Adding strictly correlated atoms to 6 sites of a triangular lattice

A finite lattice model has any number of atoms, at most one per site. Along two unit vectors at 60°, the sites are A (1,0), B (2,0), C (1,1), D (2,1), E (0,2), F (2,2):

  A B
   C D
  E   F

The soft-core pair energy 200/(1 + r⁶/64) is rounded to w = 197, 141, 100, 31 at squared distances r² = 1, 3, 4, 7. For 0 ≤ x ≤ 0.75 the mean occupations are ρ = A 0.85, B 0.55, C 0.5, D 0.1 + x, E 0.25 + x, F x. A plan is a mixture of configurations (lists of occupied sites) with these means, and V(x) is the least mean repulsion of any plan.

The pair energies are
    B   C   D   E   F
A 197 197 141 141  31
B     197 197 100 100
C         197 197 141
D             141 197
E                 100

Lower bounds. For a potential u on the sites, let c be the least of repulsion minus summed u over the 64 configurations. Averaging over a plan gives V(x) ≥ c + Σ u_i ρ_i(x), a line of slope u_D + u_E + u_F. Each u below is optimal at the stated x, and a configuration that attains c is in brackets.
1. At x = 0, u = (394, 394, 394, 338, 241, 131) has c = 591 − 1182 = −591 (ABC) and Σuρ = 842.65 + 710x, so V ≥ 251.65 + 710x.
2. At x = 0.75, u = (579, 594, 732, 676, 579, 469) has c = 1401 − 2953 = −1552 (ABCEF) and Σuρ = 1397.2 + 1724x, so V ≥ −154.8 + 1724x.
3. Lines 1 and 2 cross at x ≈ 0.40, where u = (479, 494, 591, 535, 479, 287) has c = 917 − 1987 = −1070 (ABDE) and Σuρ = 1147.6 + 1301x, so V ≥ 77.6 + 1301x.
4. Lines 1 and 3 cross at x ≈ 0.29, where u = (397, 412, 453, 397, 341, 231) has c = 669 − 1381 = −712 (ABEF) and Σuρ = 915.5 + 969x, so V ≥ 203.5 + 969x.
5. Lines 2 and 3 cross at x ≈ 0.55, where u = (520, 535, 632, 617, 479, 369) has c = 917 − 2151 = −1234 (ABDE) and Σuρ = 1233.7 + 1465x, so V ≥ −0.3 + 1465x.
6. Lines 1 and 4 cross at x ≈ 0.19, where u = (353, 353, 394, 338, 282, 172) has c = 438 − 988 = −550 (ABE) and Σuρ = 795.5 + 792x, so V ≥ 245.5 + 792x.
7. Lines 3 and 4 cross at x ≈ 0.38, where u = (479, 494, 535, 479, 423, 231) has c = 917 − 1875 = −958 (ABDE) and Σuρ = 1100 + 1133x, so V ≥ 142 + 1133x.
8. Lines 3 and 5 cross at x ≈ 0.48, where u = (479, 494, 591, 576, 479, 328) has c = 917 − 2028 = −1111 (ABDE) and Σuρ = 1151.7 + 1383x, so V ≥ 40.7 + 1383x.
9. Lines 2 and 5 cross at x ≈ 0.60, where u = (579, 594, 691, 676, 538, 428) has c = 1345 − 2815 = −1470 (ABDEF) and Σuρ = 1366.45 + 1642x, so V ≥ −103.55 + 1642x.
10. Lines 4 and 6 cross at x ≈ 0.24, where u = (353, 368, 409, 353, 297, 187) has c = 438 − 1018 = −580 (ABE) and Σuρ = 816.5 + 837x, so V ≥ 236.5 + 837x.

Upper bounds. At both ends, and wherever the highest line changes, a plan attains it:
x = 0: 0.35 AC + 0.25 ABE + 0.15 AB + 0.15 BC + 0.1 AD costs 0.35·197 + 0.25·438 + 0.15·197 + 0.15·197 + 0.1·141 = 251.65.
Lines 1 and 6, x = 6.15/82 = 0.075: 0.325 ABE + 0.275 AC + 0.15 BC + 0.1 AD + 0.075 ABF + 0.075 ACD costs 0.325·438 + 0.275·197 + 0.15·197 + 0.1·141 + 0.075·328 + 0.075·535 = 304.9.
Lines 6 and 10, x = 9/45 = 0.2: 0.35 ABE + 0.2 ACD + 0.15 ACF + 0.15 BC + 0.1 ADE + 0.05 ABF costs 0.35·438 + 0.2·535 + 0.15·369 + 0.15·197 + 0.1·423 + 0.05·328 = 403.9.
Lines 10 and 4, x = 33/132 = 0.25: 0.25 ABE + 0.25 ACD + 0.15 ABF + 0.15 BCE + 0.1 ACF + 0.1 ADE costs 0.25·438 + 0.25·535 + 0.15·328 + 0.15·494 + 0.1·369 + 0.1·423 = 445.75.
Lines 4 and 7, x = 61.5/164 = 0.375: 0.375 ABEF + 0.375 ACD + 0.125 BCE + 0.075 ADE + 0.025 ABE + 0.025 BDE costs 0.375·669 + 0.375·535 + 0.125·494 + 0.075·423 + 0.025·438 + 0.025·438 = 566.875.
Lines 7 and 3, x = 64.4/168 = 23/60: 23/60 ABEF + 11/30 ACD + 2/15 BCE + 1/12 ADE + 1/60 ABDE + 1/60 BDE costs (23/60)·669 + (11/30)·535 + (2/15)·494 + (1/12)·423 + (1/60)·917 + (1/60)·438 = 34579/60.
Lines 3 and 8, x = 36.9/82 = 0.45: 0.45 ABEF + 0.3 ACD + 0.1 CDE + 0.05 ABDE + 0.05 ACDE + 0.05 BCDE costs 0.45·669 + 0.3·535 + 0.1·535 + 0.05·917 + 0.05·1014 + 0.05·1029 = 663.05.
Lines 8 and 5, x = 41/82 = 0.5: 0.4 ABEF + 0.25 ACD + 0.15 BCDE + 0.1 ACDE + 0.1 ADEF costs 0.4·669 + 0.25·535 + 0.15·1029 + 0.1·1014 + 0.1·751 = 732.2.
Lines 5 and 9, x = 103.25/177 = 7/12: 19/60 ABEF + 11/60 ACDE + 1/6 ACDF + 0.15 BCDE + 0.1 ADEF + 1/12 ABDE costs (19/60)·669 + (11/60)·1014 + (1/6)·904 + 0.15·1029 + 0.1·751 + (1/12)·917 = 51257/60.
Lines 9 and 2, x = 51.25/82 = 0.625: 0.275 ABEF + 0.225 ACDE + 0.15 BCDE + 0.125 ABDEF + 0.125 ACDF + 0.1 ADEF costs 0.275·669 + 0.225·1014 + 0.15·1029 + 0.125·1345 + 0.125·904 + 0.1·751 = 922.7.
x = 0.75: 0.25 ABDEF + 0.25 ADEF + 0.15 ABCEF + 0.15 BCDE + 0.1 ACDE + 0.1 ACDEF costs 0.25·1345 + 0.25·751 + 0.15·1401 + 0.15·1029 + 0.1·1014 + 0.1·1483 = 1138.2.
Mixing neighbouring plans attains it in between, so V is exact throughout. Its greatest sag below its end-to-end chord is 128.46, and relative to that the largest gap was 49% with 2 lines, 22% with 3, 9.5% with 4, 7.1% with 5, 1.8% with 6 to 8 and 1.3% with 9.

At a kink two potentials are optimal, so their difference stops a combination of counts n from fluctuating:
x | slope | in every optimal plan
0.075 | 710 → 792 | n(EF) − n(AB) = −1
0.2 | 792 → 837 | n(BCDEF) = 2
0.25 | 837 → 969 | n(ABCDEF) = 3
0.375 | 969 → 1133 | n(ABCDE) = 3
23/60 | 1133 → 1301 | n(CDEF) = 2
0.45 | 1301 → 1383 | n(DF) = 1
0.5 | 1383 → 1465 | n(ABCDF) = 3
7/12 | 1465 → 1642 | n(ABCDEF) = 4
0.625 | 1642 → 1724 | n(CEF) = 2
For any bias b between 1465 and 1642, V(x) − bx is least at x = 7/12. Of the slope's overall rise of 1014, the kinks where the total number is sharp carry 132 at x = 0.25 (three atoms) and 177 at x = 7/12 (four atoms).